Ground-state conditions on ⟨XX + YY⟩ for the spin-1/2 XXZ model in a field on a modulated square lattice, J = (1, −1, 0.5), Δ = 2, h = 2.5

Spins 1/2 with Pauli matrices X, Y, Z sit on an infinite square lattice with a periodic pattern of couplings. Its 2D cell has eight sites (A1 to A4, B1 to B4), and B2(−1,0) is B2 shifted by (−1,0) cells. Each cell's 16 bonds form three symmetry classes:
class 1, J₁ = 1: A1–A2, A1–A4, A2–A3, A3–A4 (making squares)
class 2, J₂ = −1: A1–B2(−1,0), A1–B3, A2–B1, A2–B4(0,−1), A3–B2, A3–B3(1,0), A4–B1(0,1), A4–B4 (making squares)
class 3, J₃ = 0.5: B1–B2(−1,−1), B1–B3, B2–B4, B3–B4(−1,−1) (making squares)
H = Σ J (XᵢXⱼ + YᵢYⱼ + Δ ZᵢZⱼ) − h Σ Zᵢ counts each bond once, with Δ = 2 and h = 2.5. Bound t₃, the mean of ⟨XX + YY⟩ over the class-3 bonds, from both sides, for every periodic state that has the least energy per site, e.

Bounds and ranges are rounded outwards (lower ends down, upper ends up), and a tiny safety margin can shift even round values. Widths and percentages come from the printed numbers.

Let t₁, t₂, t₃ be the means of ⟨XX + YY⟩ over each class, z₁, z₂, z₃ those of ⟨ZZ⟩ over each class and m(A), m(B) those of ⟨Z⟩ over each letter's sites. Then e = 0.5 t₁ − t₂ + 0.25 t₃ + z₁ − 2z₂ + 0.5 z₃ − 1.25 m(A) − 1.25 m(B). Averaged over spin rotations about z, a bond has ⟨XX⟩ = ⟨YY⟩ = t/2. A ground state is stationary, ⟨[H, O]⟩ = 0 for any local O. It is also stable, ⟨P†[H, P]⟩ ≥ 0, as no local operator P can lower its energy (Bratteli–Kishimoto–Robinson). Both conditions are linear in the state, so they survive averaging over symmetries.

Call B1 site 0 and its neighbours A2, A4(0,−1), B3, B2(−1,−1) sites 1 to 4. Then
  [H, X₀]/2i = −2.5 Y₀ − 2Y₀Z₁ − 2Y₀Z₂ + Y₀Z₃ + Y₀Z₄ + Z₀Y₁ + Z₀Y₂ − 0.5 Z₀Y₃ − 0.5 Z₀Y₄
  [H, Y₀]/2i = 2.5 X₀ + 2X₀Z₁ + 2X₀Z₂ − X₀Z₃ − X₀Z₄ − Z₀X₁ − Z₀X₂ + 0.5 Z₀X₃ + 0.5 Z₀X₄
For P = aX₀ + ibY₀, stability reads a²(2.5 m(B) + 4z₂ − 2z₃ + t₂ − 0.5 t₃) + 2ab(−2.5 − 4m(A) + 2m(B)) + b²(2.5 m(B) + 4z₂ − 2z₃ + t₂ − 0.5 t₃) ≥ 0 for all real a and b. In particular a = ±b gives 9m(B) + 8z₂ − 4z₃ + 2t₂ − t₃ − 5 − 8m(A) ≥ 0 and m(B) + 8z₂ − 4z₃ + 2t₂ − t₃ + 5 + 8m(A) ≥ 0.

Any state bounds e from above. These repeat a unit along the given cell vectors, perhaps with commuting or disjoint gates on top, so that interval arithmetic can evaluate them on the infinite lattice.
optimized unit | repeated by | e ≤
eight unentangled spins | (1,0) (0,1) | −3.5 + 10⁻⁶
eight spins with 16 commuting gates exp(−iθSᶻSᶻ), one a bond, in local axes | (1,0) (0,1) | −3.6064
one 8-site cluster | (1,0) (0,1) | −3.6092
one 8-site cluster joined by two 4-site gates | (1,0) (0,1) | −3.6100

The matrix ⟨P†Q⟩ over any list of operators is positive semidefinite in every state. A ground state averaged over symmetries keeps its energy, so entries can be equated under translations and 8 point operations, and many vanish or coincide by spin symmetries and time reversal. Optimizing over the remaining entries, or moments, is a semidefinite program, whose dual certificate is verified in interval arithmetic. Lists are centred on A1 and B1, with 1 included, and reach is the sum of an operator's sites' distances from the centre, in bonds. This positivity uses X, Y, Z to reach 2 (39+39); H's own bond strings to reach 3 (48+48); other Pauli strings on bonds to reach 1 (24+24); products of spins two steps apart to reach 2 (126+126). Stability uses X, Y, Z to reach 1 (15+15); bond strings to reach 1 (36+36). The equations come from those short products O of two listed operators whose commutator needs no new moment. Each row minimizes and maximizes t₃, and also e where no trial energy is assumed.
row | constraints | moments | equations | t₃ | width, of the possible 4 | e | seconds for t₃
1 | positivity, and e at most the unentangled state's | 1340 | 0 | −0.807 to 0.252 | 26% | ≥ −3.6333 | 3
2 | positivity, and e at most the best trial state's | 1340 | 0 | −0.533 to −0.099 | 11% | ≥ −3.6333 | 4
3 | positivity and stationarity, with no trial state | 1340 | 20 | −1.401 to 1.402 | 70% | −3.6330 to 3.7486 | 3
4 | row 3, and stability for P on one site | 1340 | 20 | −1.397 to 1.167 | 64% | −3.6330 to −0.2328 | 3
5 | row 3, and stability for sums of one-site operators | 1340 | 20 | −1.364 to 0.590 | 49% | −3.6330 to −0.7046 | 3
6 | row 5, with bond strings in those sums | 1340 | 20 | −1.259 to 0.464 | 43% | −3.6330 to −1.9919 | 3
7 | row 6 without stationarity | 1340 | 0 | −1.266 to 0.469 | 43% | −3.6333 to −1.9815 | 3
8 | row 6, and e at most the best trial state's | 1340 | 20 | −0.494 to −0.163 | 8.3% | ≥ −3.6330 | 4
9 | row 8 with longer lists | 3548 | 152 | −0.285 to −0.198 | 2.2% | ≥ −3.6180 | 42

Row 9 takes X, Y, Z to reach 3 (75+75); other Pauli strings on bonds to reach 3 (96+96); three-spin products to reach 2 (162+162) for positivity and X, Y, Z to reach 2 (39+39) for stability. The trial energy alone (row 2) leaves a window of 0.434, stability and stationarity alone (row 6) leave 1.723, and together (row 8) they leave 0.331. With no wavefunction at all, the conditions prove e ≤ −1.9919, which is weaker than even the unentangled state.

The rows' certificates aren't printed. Row 9 gives the best lower bound on e, and a trial state the best upper one. So −3.6180 ≤ e ≤ −3.6100, which is 0.1100 to 0.1180 below the unentangled state's −3.5. Diagonalizing 16 sites with periods (1,0) (0,2) gives an uncertified −3.6157.
The result is −0.285 ≤ t₃ ≤ −0.198, from row 9. The unentangled state has 0.000, which is ruled out, and the best trial state has −0.199. Row 8 also bounds other symmetry-averaged means:
mean | proved range
t₁ | −0.536 to −0.313
t₂ | −0.007 to 0.094
z₁ | −0.975 to −0.803
XX on A1–A3 (2 steps apart) | 0.003 to 0.100
XX on A1–B1 (2 steps apart) | −0.135 to 0.041
XX on A1–B2 (3 steps apart) | −0.045 to 0.089

At other fields, row 6 needs no trial state to give:
h | t₃ | e | width of e's range, relative to its lower end
1 | −1.389 to 0.655 | −3.6280 to −1.1447 | 68%
1.5 | −1.382 to 0.601 | −3.6286 to −1.4021 | 61%
2 | −1.351 to 0.535 | −3.6299 to −1.6913 | 53%
3 | −1.144 to 0.386 | −3.6596 to −2.3006 | 37%
3.5 | −1.011 to 0.297 | −4.0001 to −2.6131 | 35%
4.5 | −0.686 to 0.090 | −5.0001 to −3.2212 | 36%